Consistent marginals for a spin-½ chain with XXZ, ZX and ZZ terms

Each site n ∈ ℤ has a spin ½, with Pauli matrices Xₙ, Yₙ, Zₙ, and

H = Σₙ [−XₙXₙ₊₁Zₙ₊₂ + ZₙXₙ₊₁ + 0.75 ZₙZₙ₊₁].

Bound the ground-state energy per site, e, by requiring a cluster's density matrix to look translation invariant.

Gaps and percentages come from the printed, rounded numbers, unless stated otherwise.

On sites 1…4, sharing each term equally among its copies gives

K = −(1/2) (X₁X₂Z₃ + X₂X₃Z₄) + (1/3) (Z₁X₂ + Z₂X₃ + Z₃X₄) + (1/4) (Z₁Z₂ + Z₂Z₃ + Z₃Z₄),

whose translates add up to H. The lowest of the 16 levels of K is −1.6337. So e ≥ −1.634 (bounds are verified and rounded outwards). Averaged over translations, the true state has the same reduced density matrix (marginal) on sites 1, 2, 3 and on 2, 3, 4, and minimizing ⟨K⟩ under that condition raises the bound to −1.504. To see what matters, each row below requires one more operator to have the same mean on all its copies in the cluster. Each was picked for its gain and simplicity, from up to 13 tried at that step.

operator | copies' means in the previous optimal density matrix | e ≥ | part of the full gain so far | lost if only this row is dropped (from unrounded values)
ZₙZₙ₊₁ | −0.71, −0.37, −0.34 | −1.589 | 35% | 4%
ZₙXₙ₊₁ | −0.62, −0.33, −0.76 | −1.554 | 62% | 18%
Zₙ | 0.01, −0.15, 0.33, −0.73 | −1.526 | 83% | 2%
Xₙ | −0.01, 0.15, 0.16, 0.22 | −1.518 | 89% | 5%
ZₙXₙ₊₁Zₙ₊₂ | 0.10, 0.18 | −1.516 | 91% | 4%
XₙXₙ₊₂ | −0.14, −0.04 | −1.513 | 93% | 2%

The multipliers of these conditions add terms that cancel between translates. Rounded, they give the certificate

K′ = −0.5 X₁X₂Z₃ − 0.5 X₂X₃Z₄ + 0.4 Z₁X₂ + 0.46 Z₂X₃ + 0.14 Z₃X₄ + 0.16 Z₁Z₂ + 0.27 Z₂Z₃ + 0.32 Z₃Z₄ − 0.04 Z₁ + 0.06 Z₂ + 0.02 Z₃ − 0.04 Z₄ − 0.06 X₁ − 0.02 X₂ + 0.02 X₃ + 0.06 X₄ − 0.12 Z₁X₂Z₃ + 0.12 Z₂X₃Z₄ − 0.06 X₁X₃ + 0.06 X₂X₄.

The lowest of the 16 levels of K′ is −1.5183. So e ≥ −1.519. The last row's −1.513 uses the multipliers before rounding, and the full −1.504 uses all the conditions, in separate certificates.

Matrix-product states of bond dimension χ give e ≤ −1.291 (χ = 2), −1.322 (χ = 4) and −1.323 (χ = 8 to 32). The best product state found has −1.022, so the correlation energy is about 0.301. The table's three lower bounds impose no condition, equal means for the terms of H, and equal marginals. The gap from the third to −1.323 is given relative to the correlation energy.

cluster | states | no condition | terms of H | marginals | gap | time
1, 2, 3 | 8 | −1.986 | −1.601 | −1.584 | 87% | 0.4 s
1…4 | 16 | −1.634 | −1.553 | −1.504 | 60% | 0.03 s
1…5 | 32 | −1.504 | −1.447 | −1.375 | 17% | 0.04 s
1…6 | 64 | −1.490 | −1.403 | −1.372 | 16% | 0.2 s
1…7 | 128 | −1.456 | −1.379 | −1.346 | 7.6% | 3 s

Hence −1.346 ≤ e ≤ −1.323. The lower bound comes from the marginals on sites 1…7, by a separate certificate that is not printed. On sites 1…7, operators outside H close 59% of the gap left at −1.379.

uncertified mean | optimum on 4 spins | on 7 | trial state
XₙXₙ₊₁Zₙ₊₂ | 0.618 | 0.448 | 0.425
ZₙXₙ₊₁ | −0.516 | −0.514 | −0.494
ZₙZₙ₊₁ | −0.492 | −0.512 | −0.540
Zₙ | −0.101 | −0.070 | −0.066
Xₙ | 0.192 | 0.105 | 0.090
ZₙXₙ₊₁Zₙ₊₂ | 0.214 | 0.136 | 0.107
XₙXₙ₊₂ | −0.104 | −0.001 | 0.011

The optimum has entropy 0.71 bits on sites 1…4 but 1.20 on 1, 2, 3, a drop that no translation-invariant state can have. On 1…7 the drop is 0.33 bits.

With coefficient g on O = ZₙZₙ₊₁, equal marginals within sites 1…6 and freshly optimized trial states with χ ≤ 16 give:

g | e ≥ | e ≤ | product state | gap | ⟨O⟩ at the optimum | in the trial state
0.375 | −1.200 | −1.155 | −0.909 | 18% | −0.358 | −0.350
0.75 | −1.372 | −1.323 | −1.022 | 16% | −0.542 | −0.540
1.125 | −1.597 | −1.555 | −1.316 | 18% | −0.661 | −0.688
1.5 | −1.865 | −1.834 | −1.651 | 17% | −0.763 | −0.792
2.25 | −2.490 | −2.475 | −2.356 | 13% | −0.885 | −0.900